Building Bazley's bound for ¹A₁, ³A₁ and ³B₂ in LiHeH₂⁵⁺ (triangle with a long tail, R = 1.25 bohr)

Two electrons move in the continuum around fixed nuclei: H(1), H(2) and Li form an equilateral triangle of side R, and He is a distance 2R beyond Li, on the line from the triangle's centre, where R = 1.25. In atomic units Ĥ = h₁ + h₂ + 1/r₁₂, with h = −∇²/2 − 1/r_H(1) − 1/r_H(2) − 3/r_Li − 2/r_He. Energies omit the nuclear repulsion, 1/1.25 + 2·3/1.25 + 6/2.5 + 2·2/3.637 ≈ 9.100. The point group is C2v, with H(1) at (0, 0.63, −1.49), H(2) at (0, −0.63, −1.49), Li at (0, 0, −0.40) and He at (0, 0, 2.10). In each of the sectors ¹A₁ (totally symmetric), ³A₁ and ³B₂ (transforming like y), the levels are E₀ ≤ E₁ ≤ …, with each multiplet counted once. Which configurations carry the lower bound on E₀?

Bounds are rounded outwards (lower ones down, upper ones up), and M's diagonal is rounded up with a margin. Gaps and percentages come from the printed numbers.

The states of h below −1.37 are counted by the eigenvalues above 1 of its Birman–Schwinger kernel. Expanding that in 1540 Sturmians, with a bound on the rest, shows that eigenvalue number 21 is at most 0.981, so there are only 20: 10×a₁ + 4×b₂ + 4×b₁ + 2×a₂. Gaussian orbitals |i⟩ approximate those, and 3×b₂ + 3×b₁ + 7×a₁ + a₂ more, marked °, allow for correlation. Bounds on their residuals prove h ≥ Σ eᵢ|i⟩⟨i| − 1.37(1 − P), where P projects on all 34. These are the main ones used below, with their radius about the centre of charge, their mean inverse distance from each kind of centre (which shows where they sit) and their e:

orbital | √⟨r²⟩ | ⟨1/r_H(1)⟩ | ⟨1/r_Li⟩ | ⟨1/r_He⟩ | e
1a₁ | 0.736 | 0.83 | 2.98 | 0.39 | −6.924
2a₁ | 1.81 | 0.76 | 0.74 | 1.04 | −3.888
3a₁ | 1.96 | 0.76 | 0.76 | 1.16 | −3.744
1b₂ | 1.56 | 0.90 | 0.91 | 0.34 | −3.306
4a₁ | 1.7 | 0.48 | 0.89 | 0.72 | −2.840
2b₂ | 2.1 | 0.60 | 0.57 | 0.48 | −2.312
5a₁ | 2.3 | 0.58 | 0.60 | 0.42 | −2.083
3b₂ | 2.7 | 0.47 | 0.55 | 0.42 | −1.843
8a₁ | 3.1 | 0.31 | 0.39 | 0.56 | −1.739
4b₂ | 2.9 | 0.44 | 0.42 | 0.41 | −1.652
9a₁ | 3.5 | 0.29 | 0.42 | 0.48 | −1.499
11a₁° | 2.4 | 0.47 | 0.64 | 0.68 | −1.136
6b₂° | 2.0 | 0.71 | 1.39 | 0.36 | −0.809
7b₂° | 2.4 | 1.25 | 0.63 | 0.38 | −0.633
15a₁° | 2.2 | 0.62 | 1.48 | 1.40 | −0.559
16a₁° | 2.5 | 0.44 | 1.05 | 1.79 | −0.228

Without repulsion a configuration has its bare energy, the sum of its e. A state with an electron outside P is only known to lie above −6.924 − 1.37 = −8.294, a ceiling on every bound from these orbitals. Bazley's projection restores part of the repulsion: by Cauchy–Schwarz, 1/r₁₂ is at least the operator that is (Q r₁₂ Q)⁻¹ on a set Q of configurations and 0 elsewhere, so that replacement lowers every level. A bound is set either by an eigenvalue of the matrix inside Q or by something left outside. Q starts from the lowest configuration. Each later step adds the lowest one outside if that holds the bound down, and otherwise the one that gains most at that step. The first few give a certificate: with their bare energies D on a diagonal and a rounded matrix M ≥ Q r₁₂ Q, completing squares in D + M⁻¹ − x leaves as many negative ones as there are eigenvalues below x. That is done with the exact M⁻¹ and shown rounded, without terms under 0.0005, and rounding M and x can leave it a little below the table's row for the same configurations. The conclusions use each table's last row, and not these short certificates.

¹A₁ has 17·18/2 (a₁⊗a₁) + 7·8/2 (b₂⊗b₂) + 7·8/2 (b₁⊗b₁) + 3·4/2 (a₂⊗a₂) = 215 configurations. From above, 256 correlated Gaussians give −12.1313, which leaves 1.7167 to recover from bare (1a₁)².

added to Q | its bare energy | bound set by | E₀ ≥ | recovered
(1a₁)² | −6.924 − 6.924 = −13.848 | Q's matrix | −12.485 | 79.4%
1a₁ 4a₁ | −6.924 − 2.840 = −9.764 | Q's matrix | −12.452 | 81.3%
1a₁ 3a₁ | −6.924 − 3.744 = −10.668 | Q's matrix | −12.428 | 82.7%
1a₁ 15a₁° | −6.924 − 0.559 = −7.483 | Q's matrix | −12.415 | 83.5%
1a₁ 16a₁° | −6.924 − 0.228 = −7.152 | Q's matrix | −12.404 | 84.1%
1a₁ 9a₁ | −6.924 − 1.499 = −8.423 | Q's matrix | −12.385 | 85.2%
1a₁ 8a₁ | −6.924 − 1.739 = −8.663 | Q's matrix | −12.374 | 85.9%
all 215 |  | Q's matrix | −12.267 | 92.1%

For the first three, with x = −12.43:

rows of M | rows of M⁻¹, to four decimals | diagonal of D + M⁻¹ − x
0.734  −0.190  −0.157 | 1.4351  0.1709  0.1329 | 0.0171
−0.190  1.757  −0.208 | 0.1709  0.5967  0.0769 | 3.2627
−0.157  −0.208  1.963 | 0.1329  0.0769  0.5282 | 2.2902

The quadratic form is about 3.263(v₂ + 0.052v₁ + 0.024v₃)² + 2.288(v₃ + 0.056v₁)² + 0.0009v₁². Outside Q nothing is below 1a₁ 2a₁ at −10.812, so E₀ ≥ −12.43, against the table's −12.428.

³A₁ has 17·16/2 (a₁⊗a₁) + 7·6/2 (b₂⊗b₂) + 7·6/2 (b₁⊗b₁) + 3·2/2 (a₂⊗a₂) = 181 configurations. From above, 256 correlated Gaussians give −10.3152, which leaves 0.4968 to recover from bare 1a₁ 2a₁.

added to Q | its bare energy | bound set by | E₀ ≥ | recovered
1a₁ 2a₁ | −6.924 − 3.888 = −10.812 | 1a₁ 3a₁ | −10.668 | 29.0%
1a₁ 3a₁ | −6.924 − 3.744 = −10.668 | Q's matrix | −10.347 | 93.6%
1a₁ 4a₁ | −6.924 − 2.840 = −9.764 | Q's matrix | −10.341 | 94.8%
2a₁ 3a₁ | −3.888 − 3.744 = −7.632 | Q's matrix | −10.337 | 95.6%
1a₁ 5a₁ | −6.924 − 2.083 = −9.007 | Q's matrix | −10.334 | 96.2%
1a₁ 11a₁° | −6.924 − 1.136 = −8.060 | Q's matrix | −10.332 | 96.6%
1a₁ 8a₁ | −6.924 − 1.739 = −8.663 | Q's matrix | −10.331 | 96.8%
all 181 |  | Q's matrix | −10.324 | 98.2%

For the first three, with x = −10.342:

rows of M | rows of M⁻¹, to four decimals | diagonal of D + M⁻¹ − x
1.901  −0.523  −0.278 | 0.5753  0.1411  0.0715 | 0.1053
−0.523  2.022  0.217 | 0.1411  0.5356  −0.0426 | 0.2096
−0.278  0.217  1.808 | 0.0715  −0.0426  0.5692 | 1.1472

The quadratic form is about 1.147(v₃ + 0.062v₁ − 0.037v₂)² + 0.208(v₂ + 0.691v₁)² + 0.0015v₁². Outside Q nothing is below 1a₁ 5a₁ at −9.007, so E₀ ≥ −10.342, against the table's −10.341. Ignoring everything outside Q, 1a₁ 2a₁ alone, with its own ⟨r₁₂⟩, would give the false −10.812 + 1/1.900 ≈ −10.286. Using only M's diagonal would give −10.286, which is 0.0292 above the upper bound.

³B₂ has 17·7 (a₁⊗b₂) + 7·3 (b₁⊗a₂) = 140 configurations. From above, 256 correlated Gaussians give −9.4589, which leaves 0.7711 to recover from bare 1a₁ 1b₂.

added to Q | its bare energy | bound set by | E₀ ≥ | recovered
1a₁ 1b₂ | −6.924 − 3.306 = −10.230 | Q's matrix | −9.545 | 88.8%
1a₁ 3b₂ | −6.924 − 1.843 = −8.767 | Q's matrix | −9.532 | 90.5%
1a₁ 6b₂° | −6.924 − 0.809 = −7.733 | Q's matrix | −9.522 | 91.8%
1b₂ 4a₁ | −3.306 − 2.840 = −6.146 | Q's matrix | −9.515 | 92.7%
1a₁ 4b₂ | −6.924 − 1.652 = −8.576 | Q's matrix | −9.510 | 93.4%
1a₁ 7b₂° | −6.924 − 0.633 = −7.557 | Q's matrix | −9.508 | 93.6%
3a₁ 1b₂ | −3.744 − 3.306 = −7.050 | Q's matrix | −9.506 | 93.9%
all 140 |  | Q's matrix | −9.476 | 97.8%

For the first three, with x = −9.522:

rows of M | rows of M⁻¹, to four decimals | diagonal of D + M⁻¹ − x
1.458  −0.320  −0.154 | 0.7250  0.1205  0.1198 | 0.0170
−0.320  2.599  −0.678 | 0.1205  0.4521  0.2014 | 1.2071
−0.154  −0.678  1.614 | 0.1198  0.2014  0.7156 | 2.5046

The quadratic form is about 2.505(v₃ + 0.048v₁ + 0.080v₂)² + 1.191(v₂ + 0.093v₁)² + 0.0009v₁². Outside Q nothing is below 1a₁ 2b₂ at −9.236, so E₀ ≥ −9.522.

Taking out of the full Q every configuration with an orbital of one symmetry lowers the bounds by:

orbitals | ¹A₁ | ³A₁ | ³B₂
a₁ | 1.581 (to bare (1a₁)²) | 0.488 (to bare 1a₁ 2a₁) | 0.754 (to bare 1a₁ 1b₂)
b₂ | 0.020 | 0.001 | 0.754 (to bare 1a₁ 1b₂)
b₁ | 0.019 | 0.001 | 0.004
a₂ | 0.001 | under 0.001 | 0.004

The full bounds took 28 s. In the vector that attains each (uncertified), the slack comes from the projected repulsion and from replacing h by e. Those two parts reach from the unrounded bound up to that vector's own true energy, and so need not add up to the gap to the Gaussians' upper bound. That gap is also given relative to the ionization energy (the ion's ground energy, from a separate trial function, less this level's upper bound: −6.919 + 12.131 = 5.212 for ¹A₁, −6.919 + 10.315 = 3.396 for ³A₁, −6.919 + 9.458 = 2.539 for ³B₂).

sector | leading weights | true − projected repulsion | ⟨h₁ + h₂⟩ − bare | gap
¹A₁ | (1a₁)² 0.980, 1a₁ 3a₁ 0.0076, 1a₁ 4a₁ 0.0061 | 1.6344 − 1.4955 = 0.1389 | 0.0144 | 0.1357 (2.6%)
³A₁ | 1a₁ 2a₁ 0.644, 1a₁ 3a₁ 0.347, 1a₁ 4a₁ 0.0062 | 0.4291 − 0.4280 = 0.0011 | 0.0076 | 0.0088 (0.26%)
³B₂ | 1a₁ 1b₂ 0.982, 1a₁ 3b₂ 0.011, 1a₁ 4b₂ 0.0026 | 0.7307 − 0.7206 = 0.0101 | 0.0105 | 0.0171 (0.67%)